One qubit and two modes with transverse and quadrature coupling

With Pauli matrices X, Y, Z and untruncated oscillators a and b, in units of a's quantum,
H = Z + a†a + 1.5b†b + 0.5X(a + a†) + [0.4iYb† + h.c.].
Bound the ground energy E from below, by sums of squares and by constraints on the ground state's moments.

Bounds are rounded outwards (lower ones down, upper ones up). Gaps and percentages come from the printed numbers, unless stated otherwise.

H is real and commutes with Z(−1)^(a†a + b†b). A Ritz state with up to 6 quanta gives E ≤ −1.13235124, which is S ≈ 0.132 below the uncoupled level at −1.000. Dropping the squares A†A with A = 0.5X + a and 1.5A†A with A = (4/15)iY + b leaves −107/300 + Z, so E ≥ −1.3567, a gap of 1.7 S.

Any other squares A†A may be dropped too, if what remains acts on the qubit alone. Letting A combine a, a†, b, b† and qubit operators of the same symmetry gives −1.1404, closing 96% of that gap. Further terms in A, the best pair first:
Za and Za†: −1.1338, 99% closed (in their place, the pair with Zb would reach about −1.1364).
Zb and Zb†: −1.13258, 99.9% closed.

Pruned and rounded, such a certificate is H = R + Σ Qᵢⱼvᵢ†vⱼ, with Q positive semidefinite and given by its lower triangle:
v = (X, iY, a, a†, b, b†),
Q = [0.557; −0.5, 0.503; 0.345, −0.162, 0.943; 0.155, −0.162, 0, 0.057; −0.118, 0.295, −0.034, −0.062, 1.474; 0.118, −0.105, 0.062, 0.034, 0, 0.026].
Expanding reproduces H's terms with oscillators, here up to adjoints:
Xa: 0.345 + 0.155 = 0.5
iYb: −0.295 − 0.105 = −0.4
a†a: 0.943 + 0.057 = 1
b†b: 1.474 + 0.026 = 1.5
iYa: 0.162 − 0.162 = 0
Xb: −0.118 + 0.118 = 0
ab: 0.062 − 0.062 = 0
b†a: −0.034 + 0.034 = 0
What remains is R = −1.143, so E ≥ −1.143. This short version closes 95% of the first gap.

Allowing every A that is linear in the oscillators is the same as minimizing ⟨H⟩ over moments of degree 2 with all ⟨A†A⟩ ≥ 0, and gives −1.13258. An eigenstate also has ⟨[H, O]⟩ = 0, which that optimum violates. For example, with shares from unrounded bounds:
[H, Xa] = −0.5 − Xa + 2iYa − 0.8(Zab − Zb†a) has the mean 0.0019. Imposed alone, it closes under 1% of what is left.
[H, iYa] = −0.5Z + 2Xa − iYa − Za² − Za†a has the mean 0.0022. Imposed alone, it closes under 1% of what is left.
[H, iYb] = 0.4 + 2Xb − 1.5iYb − Zab − Za†b has the mean −4.8e-4. Imposed alone, it closes under 1% of what is left.
A ground state has ⟨O†[H, O]⟩ ≥ 0 as well, since O cannot lower its energy. The cases that limit the fourth moments are
O = a²: ⟨Xa†²a + 2a†²a²⟩ ≤ 0.
O = ab: ⟨0.4iYa†b†a + 0.5Xa†b†b + 2.5a†b†ab⟩ ≤ 0.
O = b²: ⟨0.8iYb†²b + 3b†²b²⟩ ≤ 0.

In the table O runs over the products whose commutator fits the degree, and ⟨Oᵢ†[H, Oⱼ]⟩ is a positive matrix.
constraints | moments | lower bound | gap/S | time
degree 2: squares | 17 | −1.13258 | 0.0017 | 7 ms
and [H, O] | 17 | −1.13248 | 9.8e-4 | 9 ms
and O†[H, O] | 17 | −1.13248 | 9.8e-4 | 10 ms
degree 4: squares alone | 75 | −1.13258 | 0.0017 | 20 ms
and O†[H, O] for O = a², ab, b² | 75 | −1.13235174 | 3.8e-6 | 30 ms
and [H, O] | 75 | −1.13235156 | 2.4e-6 | 30 ms
and O†[H, O] | 75 | −1.13235126* | 1.5e-7 | 40 ms
*Proved, but the solver was too inaccurate to tell whether these constraints give more.
Squares of degree 4 alone gain nothing, as their quartic terms cannot cancel. The solver's residuals are bounded with the ground state's ‖aᵏψ‖ ≤ 0.5ᵏ and ‖bᵏψ‖ ≤ (4/15)ᵏ, which follow from taking those powers for O. Maximizing ⟨H⟩ under the last row's constraints gives E ≤ −1.1323510 with no trial state.

With ⟨H⟩ held below the Ritz bound, the sixth row encloses these moments of the equal mixture of ground states:
moment | first row's optimum (uncertified) | proved
⟨Z⟩ | −0.917 | [−0.9174, −0.9173]
⟨Xa⟩ | −0.183 | [−0.1822, −0.1821]
⟨iYb⟩ | 0.112 | [0.1119, 0.1120]
⟨a²⟩ | 0.092 | [0.0910, 0.0911]
⟨a†a⟩ | 0.038 | [0.0371, 0.0372]
⟨b†b⟩ | 0.013 | [0.0130, 0.0131]